SU(3) electrons at fillings 2/5, 4/5 and 5/2 of the lowest Landau level, near a stronger dielectric

Electrons with three degenerate flavours on the infinite plane are confined to the lowest Landau level, with ν particles per flux quantum. Lengths are in magnetic lengths ℓ, and energies in e²/ℓ. A half-space with 9 times the host's permittivity begins at distance 0.3, which gives each unit charge an image −0.8. The pair potential is v(r) = 1/r − 0.8/√(r² + 0.36), with transform v̂(k) = 2π(1 − 0.8 exp(−0.6k))/k. We bound ε, the least interaction energy per particle less the uniform mean field, over all flavour states, in this projected model.

Bounds are rounded outwards: lower ones and their terms down, and upper ones (the trial states' energies) up. Gaps and percentages come from the printed numbers.

The guiding centres Rⱼ have a structure factor s = ⟨|Σⱼ exp(ik·Rⱼ)|²⟩/N ≥ 0, averaged over angles and without the mean density's peak. Write x = k² and [f] = ∫s f exp(−x/2) dx. A particle has on average aₘ = 2ν − 2(−1)ᵐ + [Lₘ] ≥ 0 partners of relative angular momentum m, with Laguerre's Lₘ(x). Swapping a pair's flavours gives −(−1)ᵐ, so the SU(3) generators' structure factor, also nonnegative, has moments [Lₘ]′ = 16/3 − (4/3)aₘ for even m and −16/3 + (2/3)aₘ for odd m. Pairs of holes can't be negative in number either, so aₘ ≥ 16 − 24/ν for odd m and 8 − 12/ν for even m. With U = v̂/(4π), ε = ε₀ + [U]/2, where ε₀ = −½∫U exp(−x/2) dx = −0.297446, rounded down. Since s ≥ 0, any W ≤ U has [W] ≤ [U], and any Y ≥ 0 has [Y] ≥ 0. A certificate is a W whose moment the constraints bound from below. Interval arithmetic proves each inequality for all x > 0.

ν = 2/5.
W = 0.24L₀ + 0.02L₁ = 0.26 − 0.02x ≤ U

x | 0.5 | 1 | 2 | 3.3 | 7 | 10 | 15
U | 0.3370 | 0.2805 | 0.2325 | 0.2012 | 0.1581 | 0.1391 | 0.1190
W | 0.2500 | 0.2400 | 0.2200 | 0.1940 | 0.1200 | 0.0600 | −0.0400

So [W] = 0.44 − 0.52ν + 0.24a₀ + 0.02a₁, and ε ≥ −0.29745 + 0.11600 = −0.18145.

ν = 4/5.
W = 0.1857L₀ + 0.0052L₁ = 0.1909 − 0.0052x ≤ U

x | 0.5 | 1 | 2 | 4 | 7 | 10 | 15
U | 0.3370 | 0.2805 | 0.2325 | 0.1898 | 0.1581 | 0.1391 | 0.1190
W | 0.1883 | 0.1857 | 0.1805 | 0.1701 | 0.1545 | 0.1389 | 0.1129

So [W] = 0.361 − 0.3818ν + 0.1857a₀ + 0.0052a₁, and ε ≥ −0.29745 + 0.02778 = −0.26967.

ν = 5/2.
W = 0.234L₀ + 0.015L₁ = 0.249 − 0.015x ≤ U

x | 0.5 | 1 | 2 | 4 | 7 | 10 | 15
U | 0.3370 | 0.2805 | 0.2325 | 0.1898 | 0.1581 | 0.1391 | 0.1190
W | 0.2415 | 0.2340 | 0.2190 | 0.1890 | 0.1440 | 0.0990 | 0.0240

So [W] = 0.0378 + 0.234(a₀ − 16/5) + 0.015(a₁ − 32/5), and ε ≥ −0.297446 + 0.018900 = −0.278546.

Upper bounds come from Hartree–Fock states with full flavours and one partly filled. Uniform occupation f of a flavour gives its particles fε₀.

State | ν = 2/5 | ν = 4/5 | ν = 5/2
uniform occupation | −0.1189 | −0.2379 | −0.26770
stripes | −0.1550 (period 4) | −0.2476 (period 4.8) | −0.27384 (period 4)
triangular Wigner crystal | −0.1610 | −0.2500 (of holes) | −0.27445
triangular crystal of 2-particle bubbles | −0.1527 | −0.2440 (of holes) | −0.27379

Optimized lower bounds follow, first from the pair constraints up to a given m, and last with one group of them left out.

Constraints | ν = 2/5 | ν = 4/5 | ν = 5/2 | Time
s ≥ 0 alone | −0.2975 | −0.2975 | −0.29745 | –
m ≤ 1 | −0.1771 | −0.2697 | −0.27848 | 0.06 s
m ≤ 3 | −0.1756 | −0.2669 | −0.27848 | 0.06 s
m ≤ 5 | −0.1756 | −0.2661 | −0.27848 | 0.08 s
m ≤ 7 | −0.1756 | −0.2661 | −0.27847 | 0.1 s
m ≤ 11 | −0.1756 | −0.2660 | −0.27843 | 0.2 s
m ≤ 15 | −0.1756 | −0.2660 | −0.27843 | 0.2 s
m ≤ 19 | −0.1755 | −0.2660 | −0.27843 | 0.3 s
m ≤ 19 without aₘ ≥ 0 | −0.2975 | −0.2975 | −0.27843 | –
m ≤ 19 without the flavour channel | −0.1756 | −0.2660 | −0.27843 | –
m ≤ 19 without hole pairs | – | – | −0.29745 | –

With gaps relative to the best trial energy:
At ν = 2/5, −0.1755 ≤ ε ≤ −0.1610 (9.0%); at maximal polarization, the pair constraints of the one partly filled flavour give ε ≥ −0.1748.
At ν = 4/5, −0.2660 ≤ ε ≤ −0.2500 (6.4%); at maximal polarization, the pair constraints of the one partly filled flavour give ε ≥ −0.2510.
At ν = 5/2, −0.27843 ≤ ε ≤ −0.27445 (1.5%); at maximal polarization, the pair constraints of the one partly filled flavour give ε ≥ −0.27811.

The first amplitudes at the relaxations' optima are uncertified, and 0 means under 0.0005.

m | 0 | 1 | 2 | 3 | 4 | 5 | 6 | 7
pseudopotential Vₘ | 0.365 | 0.110 | 0.0738 | 0.0592 | 0.0509 | 0.0453 | 0.0413 | 0.0381
ν = 2/5: aₘ with pair constraints | 0 | 0 | 0 | 0.19 | 5.44 | 0.31 | 0 | 0
in the best trial state | 0 | 0.58 | 0 | 2.01 | 0 | 2.11 | 0 | 1.28
ν = 4/5: aₘ with pair constraints | 0 | 1.15 | 4.73 | 0 | 0 | 0.76 | 1.83 | 7.09
in the best trial state | 0 | 3.00 | 0 | 3.04 | 0 | 3.18 | 0 | 3.35
ν = 5/2: aₘ with pair constraints | 3.20 | 6.40 | 3.24 | 7.34 | 3.41 | 6.40 | 3.20 | 6.40